Ising model on the bcc lattice, with J₁, J₃, J₄, J₅, J₆ and h

The infinite bcc lattice consists of the integer points (x, y, z) with all three coordinates even or all odd, with metric R² = x² + y² + z². Each site has a spin σ = ±1, and H = Σ J σᵢσⱼ − Σ h σᵢ, counting each pair once, with couplings labelled by symmetry class.

class | R² | example | pairs per site
1 | 3 | (0,0,0) to (1,1,1) | 4
3 | 8 | (0,0,0) to (2,2,0) | 6
4 | 11 | (0,0,0) to (3,1,1) | 12
5 | 12 | (0,0,0) to (2,2,2) | 4
6 | 16 | (0,0,0) to (4,0,0) | 3

Bound the ground-state energy per site, E₀, for (J₁, J₃, J₄, J₅, J₆, h) = (5, −3, −1, 2, −1, 10), (3, −3, 1, 2, 1, 38), (3, 1, 1, 1, −2, 44), (4, 1, −1, −1, −1, 19) and (6, 6, 1, −2, −4, 20).

With spatial averages M = ⟨σ⟩ and C = ⟨σᵢσⱼ⟩, the energy per site is E = 4J₁C₁ + 6J₃C₃ + 12J₄C₄ + 4J₅C₅ + 3J₆C₆ − hM. An inequality that holds in every state of a small cluster can be averaged over all the cluster's symmetry images. That makes it a linear constraint on these moments in any configuration, periodic or not. Below, a, b, c, … are the values on a cluster's sites, in order, and brackets give the classes of their pairs. Each step adds a constraint that the last optimum violates, and minimizes E again. The steps were picked from a wider search, with the final certificate known.

For (5, −3, −1, 2, −1, 10), E = −10M + 20C₁ − 18C₃ − 12C₄ + 8C₅ − 3C₆. Term by term, E ≥ −71 at the moments (M, C₁, C₃, C₄, C₅, C₆) = (1, −1, 1, 1, −1, 1).
On the pair a (0,0,0), b (2,2,2) [in class 5], L₁ = ⟨(1−a)(1−b)⟩ = 1 − 2M + C₅ ≥ 0. It was −2 at the last optimum; now linear programming gives E ≥ −61 at (0, −1, 1, 1, −1, 1).
On the right triangle a (−2,0,0), b (0,2,0), c (1,1,1) [bc in class 1; ab in 3; ac in 4], ⟨(b+c−a)²⟩ = 3 + 2C₁ − 2C₃ − 2C₄ ≥ 1, as the sum is odd, so L₂ = 1 + C₁ − C₃ − C₄ ≥ 0. It was −2; now E ≥ −37 at (0, −1, 1, −1, −1, 1).
On (0,0,0), (1,1,1), (2,2,2) [ab, bc in 1; ac in 5], (a+b+c)² ≥ 1 gives L₃ = 1 + 2C₁ + C₅ ≥ 0. It was −2; now E ≥ −31 at (1, −1, 1, −1, 1, 1).
On (0,0,0), (1,1,1) [in class 1], L₄ = ⟨(1−a)(1−b)⟩ = 1 − 2M + C₁ ≥ 0. It was −2; now E ≥ −89/3 at (1/3, −1/3, 1, −1/3, −1/3, 1).
On the tetrahedron a (1,1,−1), b (0,2,0), c (−1,−1,1), d (2,0,2) [ab in 1; ad, bc, cd in 4; ac, bd in 5], ⟨(a+b+c+d−1)²⟩ = 5 − 8M + 2C₁ + 6C₄ + 4C₅ ≥ 1, so L₅ = 2 − 4M + C₁ + 3C₄ + 2C₅ ≥ 0. It was −4/3; now E ≥ −29 at (0, 0, 1, 0, −1, 1).
The certificate is E + 29 = 4L₁ + (27/2)L₂ + 3L₃ + (1/2)L₅ + (9/2)(1 − C₃) + 3(1 − C₆), in which no term is negative. From above, a search of periodic cells suggests σ = −1 only where x + y + z ≡ 0, 1 mod 4 (4-site cell, B32 order). Per cell 8 of 16, 0 of 24, 24 of 48, 16 of 16 and 0 of 12 pairs are antiparallel, which matches the optimum, so E₀ = −29.
Relative to the ordering energy (a uniformly random configuration’s energy minus this one’s), 29, the gap went 145%, 110%, 28%, 6.9%, 2.3%, 0, and dropping one constraint reopens it to 6.9% (L₁), 57% (L₂) or 2.3% (L₅). Dropping just L₃ costs nothing. For general couplings the multipliers are 4J₅ − 2J₁ − 6J₄ on L₁, (12J₁ − 12J₄ − 24J₅ + 3h)/4 on L₂, (8J₅ − h)/2 on L₃, (4J₁ + 12J₄ − 8J₅ + h)/4 on L₅, (12J₄ + 24J₅ − 12J₁ − 24J₃ − 3h)/4 on (1 − C₃) and −3J₆ on (1 − C₆). Varying h alone, the proof holds for 8 ≤ h ≤ 16. Above 16 the structure is beaten by σ = −1 only where x + y + z ≡ 0 mod 4 (4-site cell, D0₃ order), with moments (1/2, 0, 1, 0, 0, 1).

For (3, −3, 1, 2, 1, 38), E = −38M + 12C₁ − 18C₃ + 12C₄ + 8C₅ + 3C₆. With L₁ to L₅, E ≥ −43 at (1, 1, 1, −1/3, 1, −1).
On (0,0,0), (3,1,1) [in class 4], L₆ = ⟨(1−a)(1−b)⟩ = 1 − 2M + C₄ ≥ 0. It was −4/3; now E ≥ −40 at (1/2, 0, 1, 0, 0, −1).
On (−2,0,0), (2,0,0), (0,2,0) [ac, bc in 3; ab in 6], (a+b−c)² ≥ 1 gives L₇ = 1 − 2C₃ + C₆ ≥ 0. It was −2; now E ≥ −34 at (1/2, 0, 1, 0, 0, 1).
The certificate is E + 34 = (3/2)L₁ + (35/4)L₄ + (13/4)L₅ + (9/4)L₆ + 3L₇ + 12(1 − C₃). Take σ = −1 only where x + y + z ≡ 0 mod 4 (4-site cell, D0₃ order). Per cell 8 of 16, 0 of 24, 24 of 48, 8 of 16 and 0 of 12 pairs are antiparallel, which matches the optimum, so E₀ = −34.
Relative to the ordering energy, 34, the gap went 26%, 18%, 0, and dropping one constraint reopens it to 8.8% (L₁), 13% (L₅), 8.8% (L₆) or 18% (L₇). Dropping just L₄ costs nothing. The simpler choice of σ = −1 only where x ≡ 0 mod 2 (2-site cell, B2 order) has moments (0, −1, 1, −1, 1, 1), so the certificate's nonzero term is L₁ = 2, and it lies (3/2)·2 = 3 above the lower bound.

For (3, 1, 1, 1, −2, 44), E = −44M + 12C₁ + 6C₃ + 12C₄ + 4C₅ − 6C₆. With L₁ to L₇, E ≥ −34 at (1/2, 0, −1, 0, 0, 1).
On (2,0,0), (0,2,0), (0,0,2) [all pairs in class 3], (a+b+c)² ≥ 1 gives L₈ = 1 + 3C₃ ≥ 0. It was −2; now E ≥ −30 at (1/2, 0, −1/3, 0, 0, 1).
On the tetrahedron a (−1,1,−1), b (0,0,0), c (2,2,0), d (1,1,1) [ab, bd, cd in 1; ad, bc in 3; ac in 4], ⟨(a+b+c+d−1)²⟩ = 5 − 8M + 6C₁ + 4C₃ + 2C₄ ≥ 1, so L₉ = 2 − 4M + 3C₁ + 2C₃ + C₄ ≥ 0. It was −2/3; now E ≥ −28 at (2/3, 1/3, −1/3, 1/3, 1/3, 1).
On a (−1,−1,−1), b (2,0,0), c (0,2,0), d (1,1,1), e (0,0,2) [bd, cd, de in 1; bc, be, ce in 3; ab, ac, ae in 4; ad in 5], ⟨(a+b+c+d+e−2)²⟩ = 9 − 20M + 6C₁ + 6C₃ + 6C₄ + 2C₅ ≥ 1, so L₁₀ = 4 − 10M + 3C₁ + 3C₃ + 3C₄ + C₅ ≥ 0. It was −4/3; now E ≥ −26 at (1/2, 0, 1/3, 0, 0, 1).
The certificate is E + 26 = L₁ + (11/2)L₄ + (1/2)L₅ + (9/2)L₆ + 2L₁₀ + 6(1 − C₆). Take σ = −1 only where z ≡ 0 mod 4 (4-site cell). Per cell 8 of 16, 8 of 24, 24 of 48, 8 of 16 and 0 of 12 pairs are antiparallel, which matches the optimum, so E₀ = −26.
Relative to the ordering energy, 26, the gap went 31%, 15%, 7.7%, 0, and dropping one constraint reopens it to 7.7% (L₁), 7.7% (L₄), 2.6% (L₅), 23% (L₆) or 7.7% (L₁₀). For general couplings the multipliers are (8J₅ + h − 8J₁ − 24J₄)/4 on L₁, (24J₁ − 40J₃ − 24J₄ − 8J₅ + h)/8 on L₄, (8J₁ − 8J₃ + 24J₄ + 8J₅ − h)/8 on L₅, (24J₄ + 3h − 24J₁ − 24J₃ − 24J₅)/8 on L₆, 2J₃ on L₁₀ and −3J₆ on (1 − C₆). Varying J₅ alone, the proof holds for 1/2 ≤ J₅ ≤ 5/2.

For (4, 1, −1, −1, −1, 19), E = −19M + 16C₁ + 6C₃ − 12C₄ − 4C₅ − 3C₆. With L₁ to L₁₀, E ≥ −98/3 at (1/3, −1/3, −1/3, 1, 1, 1).
On the tetrahedron a (−1,−1,−1), b (2,0,0), c (0,2,0), d (1,1,1) [bd, cd in 1; bc in 3; ab, ac in 4; ad in 5], ⟨(b+c+d−a−1)²⟩ = 5 − 4M + 4C₁ + 2C₃ − 4C₄ − 2C₅ ≥ 1, so L₁₁ = 2 − 2M + 2C₁ + C₃ − 2C₄ − C₅ ≥ 0. It was −8/3; now E ≥ −58/3 at (1/3, −1/3, −1/15, 7/15, −1/3, 1).
On a (1,−1,−1), b (0,0,0), c (4,0,0), d (1,1,1) [ab, bd in 1; ad in 3; ac, cd in 4; bc in 6], ⟨(a+b−c+d−1)²⟩ = 5 − 4M + 4C₁ + 2C₃ − 4C₄ − 2C₆ ≥ 1, so L₁₂ = 2 − 2M + 2C₁ + C₃ − 2C₄ − C₆ ≥ 0. It was −4/3; now E ≥ −118/7 at (1/7, −5/7, 3/7, −1/7, 1, 1).
On a (−1,−1,−1), b (−2,0,0), c (2,0,0), d (0,2,0), e (1,1,1) [ab, ce, de in 1; bd, cd in 3; ac, ad, be in 4; ae in 5; bc in 6], ⟨(c+d+e−a−b)²⟩ = 5 + 6C₁ − 6C₄ − 2C₅ − 2C₆ ≥ 1, so L₁₃ = 2 + 3C₁ − 3C₄ − C₅ − C₆ ≥ 0. It was −12/7; now E ≥ −33/2 at (1/2, 0, 0, 0, 1, 1).
On a (1,1,−1), b (0,0,0), c (2,0,0), d (0,2,0), e (1,−1,1), f (1,1,1), g (3,1,1), k (0,0,2), l (2,2,2) [ab, ac, ad, be, bf, ce, cf, cg, df, ek, fk, fl, gl in 1; af, bc, bd, bk, ef, fg in a further class 2, with R² = 4; ae, ag, cd, ck, cl, dk, dl, eg, kl in 3; ak, al, bg, de, dg, el, gk in 4; bl in 5], ⟨(a−b+c+d+e+f+g+k+2l−5)²⟩ = 37 − 80M + 18C₁ + 24C₃ + 14C₄ − 4C₅ ≥ 1, so L₁₄ = 18 − 40M + 9C₁ + 12C₃ + 7C₄ − 2C₅ ≥ 0. It was −4; now E ≥ −65/4 at (3/4, 1/2, 1/2, 1/2, 1, 1).
The certificate is E + 65/4 = 3L₄ + (155/48)L₁₁ + (97/48)L₁₂ + (31/48)L₁₃ + (1/16)L₁₄ + (1/3)(1 − C₆). Take σ = −1 only at (0,0,0), with periods (2,2,2), (2,−2,2), (−2,2,2) (8-site cell). Per cell 8 of 32, 12 of 48, 24 of 96, 0 of 32 and 0 of 24 pairs are antiparallel, which matches the optimum, so E₀ = −65/4.
Relative to the ordering energy, 65/4, the gap went 101%, 19%, 3.7%, 1.5%, 0, and dropping one constraint reopens it to 5.5% (L₄), 26% (L₁₁), 8.2% (L₁₂), 3.7% (L₁₃) or 1.5% (L₁₄). As C₁ = 1/2 − L₄ − (37/24)L₁₁ + (1/24)L₁₂ + (31/24)L₁₃ + (1/8)L₁₄ − (4/3)(1 − C₆), any configuration within ε of E₀ has 1/2 − 4ε ≤ C₁ ≤ 1/2 + 2ε.

For (6, 6, 1, −2, −4, 20), E = −20M + 24C₁ + 36C₃ + 12C₄ − 8C₅ − 12C₆. With L₁ to L₁₄, E ≥ −164/3 at (−2/3, −1, −1/3, −1, 1, 1).
On (0,0,0), (2,2,0), (1,1,1) [ac, bc in 1; ab in 3], (a+b+c)² ≥ 1 gives L₁₅ = 1 + 2C₁ + C₃ ≥ 0. It was −4/3; now E ≥ −146/3 at (−1/6, −1/3, −1/3, −1, 1, 1).
On (0,0,0), (3,1,1), (1,3,1) [bc in 3; ab, ac in 4], (a+b+c)² ≥ 1 gives L₁₆ = 1 + C₃ + 2C₄ ≥ 0. It was −4/3; now E ≥ −44 at (0, −1/3, −1/3, −1/3, 1, 1).
On the sites of L₁₄, ⟨(a−b+c+d+e+f+g+k+2l−1)²⟩ = 13 − 16M + 18C₁ + 24C₃ + 14C₄ − 4C₅ ≥ 1, so L₁₇ = 6 − 8M + 9C₁ + 12C₃ + 7C₄ − 2C₅ ≥ 0. It was −16/3; now E ≥ −98/3 at (1/3, 1/6, −1/3, 1/6, 1, 1).
On the regular tetrahedron a (0,0,0), b (2,2,0), c (2,0,2), d (0,2,2) [all pairs in class 3], ⟨(a+b+c+d−1)²⟩ = 5 − 8M + 12C₃ ≥ 1, so L₁₈ = 1 − 2M + 3C₃ ≥ 0. It was −2/3; now E ≥ −32 at (0, 0, −1/3, 0, 1, 1).
The certificate is E + 32 = 2L₈ + (5/4)L₁₃ + (9/4)L₁₇ + L₁₈ + (9/4)(1 − C₅) + (43/4)(1 − C₆). Take σ = −1 only where x − z ≡ 0 mod 4 (2-site cell). Per cell 4 of 8, 8 of 12, 12 of 24, 0 of 8 and 0 of 6 pairs are antiparallel, which matches the optimum, so E₀ = −32.
Relative to the ordering energy, 32, the gap went 71%, 52%, 38%, 2.1%, 0, and dropping one constraint reopens it to 13% (L₈), 5.0% (L₁₃), 38% (L₁₇) or 2.1% (L₁₈). The simpler choice of σ = +1 everywhere has moments (1, 1, 1, 1, 1, 1), so the certificate's nonzero terms are L₈ = 4, L₁₇ = 24 and L₁₈ = 2, and it lies 2·4 + (9/4)·24 + 2 = 64 above the lower bound.

The searches whose results were kept took 1 s.